A band-filling lower bound for the infinite-U Hubbard model on the kagome bilayer at n = 11/12

Spin-½ electrons move on an infinite two-dimensional lattice with sites A, B, C, D, E and F in each cell, and the operators c are projected so that no site is doubly occupied. Each cell's bonds, with the far end's cell offset in brackets, are of two types:
  α: A–B, A–C, B–C, D–E, D–F, E–F, B–A(1,0), E–D(1,0), C–A(0,1), F–D(0,1), B–C(1,−1), E–F(1,−1), with t = −1
  β (between the layers): A–D, B–E, C–F, with t = −0.5
Each site has five bonds.

  H = −Σ_bonds t T_ij,

with T_ij = Σ_σ (c†_iσ c_jσ + h.c.) and n_i = n_i↑ + n_i↓. There are n = 11/12 electrons per site, or 11/2 per cell, and e is the ground-state energy per site. How well does Pauli's principle for the projected operators bound e?

Bounds are rounded outwards (lower ones down, upper ones up), and a tiny safety margin can shift even round values. Gaps and percentages come from the printed numbers.

All sites are equivalent, so a ground state averaged over lattice symmetries and spin rotations has ⟨n_iσ⟩ = 11/24. The projected operators obey {c_iσ, c†_jσ} = δ_ij (1 − n_i,−σ), so a level ε of the hopping matrix holds at most 13/24 of an electron of each spin. For any μ,
  e ≥ (11/12)μ + 2 avg f(ε), with f = min(0, τ) and τ = (13/24)(ε − μ),
where avg is the mean over the levels.

Let w sum the products of t over the walks of j steps from A to each site. By j:
    1: −1 on B(−1,0), C(0,−1), B, C; −0.5 on D. Σw² = 4.25.
    2: 4.25 on A; 1 on A(−1,0), B(−1,0), C(−1,0), E(−1,0), B(−1,1), A(0,−1), B(0,−1), C(0,−1), F(0,−1), B, C, E, F, A(0,1), C(1,−1), A(1,0). Σw² = 34.0625.
    3: −7.75 on 4 sites; −6.125 on D; −4 on A; −2 on 10 sites; −1.5 on 12 sites; −1 on 12 sites. Σw² ≈ 372.77.
    4: 34.0625 on A; 16.5 on 4 sites; 14.5 on 4 sites; 13.5 on 4 sites; 12.5 on 4 sites; 8 on D; 6 on A(−1,1), A(1,−1); 4 on 18 sites; 3 on 4 sites; 2 on 14 sites; 1 on 16 sites. Σw² ≈ 4976.3.
The moment M_j = avg ε^j is (−1)^j w at the start, and M_2j = Σw². These and longer walks give M_1 = 0, M_2 = 4.25, M_3 = 4, M_4 = 34.0625, M_5 = 70, M_6 ≈ 372.77, M_7 = 1107.75 and M_8 ≈ 4976.3. Numbers marked ≈ are rounded from exact fractions, which the later steps use.

A site's |t| add up to 4.5, so x = ε/4.5 lies in [−1, 1], and any polynomial p(x) ≤ f there gives a bound. It suffices that p ≤ 0 and p ≤ τ, which exact root isolation confirms. The mean of x^j is M_j/4.5^j, shown rounded where it is long.
  μ = 4.5: τ = (13/24)ε − 2.4375, p = 2.438x − 2.439, and 4.125 + 2(−2.439) gives e ≥ −0.7530.
  μ = 2.7: τ = (13/24)ε − 1.4625, p = −0.925x⁴ − 0.419x³ + 0.128x² + 2.477x − 1.471, and 2.475 + 2(−1.471 + 0.128 × 17/81 − 0.419 × 32/729 − 0.925 × 0.083067) gives e ≥ −0.6038.
  μ = 2.9: τ = (13/24)ε − 377/240, p = −0.442x⁶ − 0.701x⁵ − 0.252x⁴ + 0.081x³ + 0.048x² + 2.436x − 1.574, and 319/120 + 2(−1.574 + 0.048 × 17/81 + 0.081 × 32/729 − 0.252 × 0.083067 − 0.701 × 0.037935 − 0.442 × 0.044891) gives e ≥ −0.5972.
For the last, with each entry rounded from its exact value:
ε | τ | f | p
−4.5 | −4.008 | −4.008 | −4.036
−3.375 | −3.399 | −3.399 | −3.400
−2.25 | −2.790 | −2.790 | −2.791
−1.125 | −2.180 | −2.180 | −2.182
0 | −1.571 | −1.571 | −1.574
1.125 | −0.961 | −0.961 | −0.963
2.25 | −0.352 | −0.352 | −0.378
3.375 | 0.257 | 0 | −0.011
4.5 | 0.867 | 0 | −0.404

Upper bounds come from trial states. Uncorrelated sites, filled at random, have energy 0. A Fermi sea with one fixed spin direction on each site (a net spin of 0.46 per site) gives e ≤ −0.3110. Separate strips holding 11/15 of the bonds, in matrix-product states of bond dimension 50, give e ≤ −0.2544. A gap is the distance from a lower bound to −0.3110, relative to the energy 0.3110 gained over the uncorrelated sites.

Higher degrees use longer walks:
highest degree allowed | μ | lower bound | gap | seconds
2 | 4.5 | −0.7530 | 142% | 0.2
4 | 2.7 | −0.6038 | 94% | 0.1
6 | 2.9 | −0.5972 | 92% | 0.1
8 | 2.75 | −0.5788 | 86% | 0.1
12 | 2.74 | −0.5699 | 83% | 0.3
16 | 2.65 | −0.5650 | 82% | 0.4
24 | 2.67 | −0.5619 | 81% | 0.8

Without the projection, the degree-24 bound on the free band is −1.7140, a gap of 451%. The table's last row closes 82% of that.

Anderson's bound instead spreads one cell of H − μN over equivalent terms of an operator h on the sites A00 B00 C00 D00 E00 F00, numbered from 1, and takes its lowest level over all particle numbers. Sites are named by position, so B10 is site B of cell (1,0). The best weights, at μ = 4.5, round to
  h = 12(T_12 + T_13 + T_23 + T_45 + T_46 + T_56)/6 + 1.5(T_14 + T_25 + T_36)/3 − 27(n_1 + n_2 + n_3 + n_4 + n_5 + n_6)/6.
With 0, 1, 2, … electrons the lowest levels are about 0.00, −7.00, −14.00, −20.00, −26.08, −27.000, −27.000. The proved minimum gives e ≥ [−27.0001 + 4.5 × 5.5]/6 ≥ −0.3751.
Below, n varies, and new upper bounds are from mean-field states.
n | no projection | degree 24 | cluster | upper bound
1/8 | −0.3176 | −0.3173 | −0.3126 | −0.3124
1/4 | −0.6290 | −0.6275 | −0.6251 | −0.5660
1/2 | −1.1494 | −1.0534 | −1.0903 | −0.8817
3/4 | −1.5207 | −1.1305 | −1.0486 | −0.7371
7/8 | −1.6742 | −0.7693 | −0.5626 | −0.4365
11/12 | −1.7140 | −0.5619 | −0.3751 | −0.3110
The cluster beats the degree-24 bound at n = 1/8, 1/4, 3/4, 7/8 and 11/12.

Result: −0.3751 ≤ e ≤ −0.3110, a gap of 21%. The lower bound comes from the cluster, as worked above.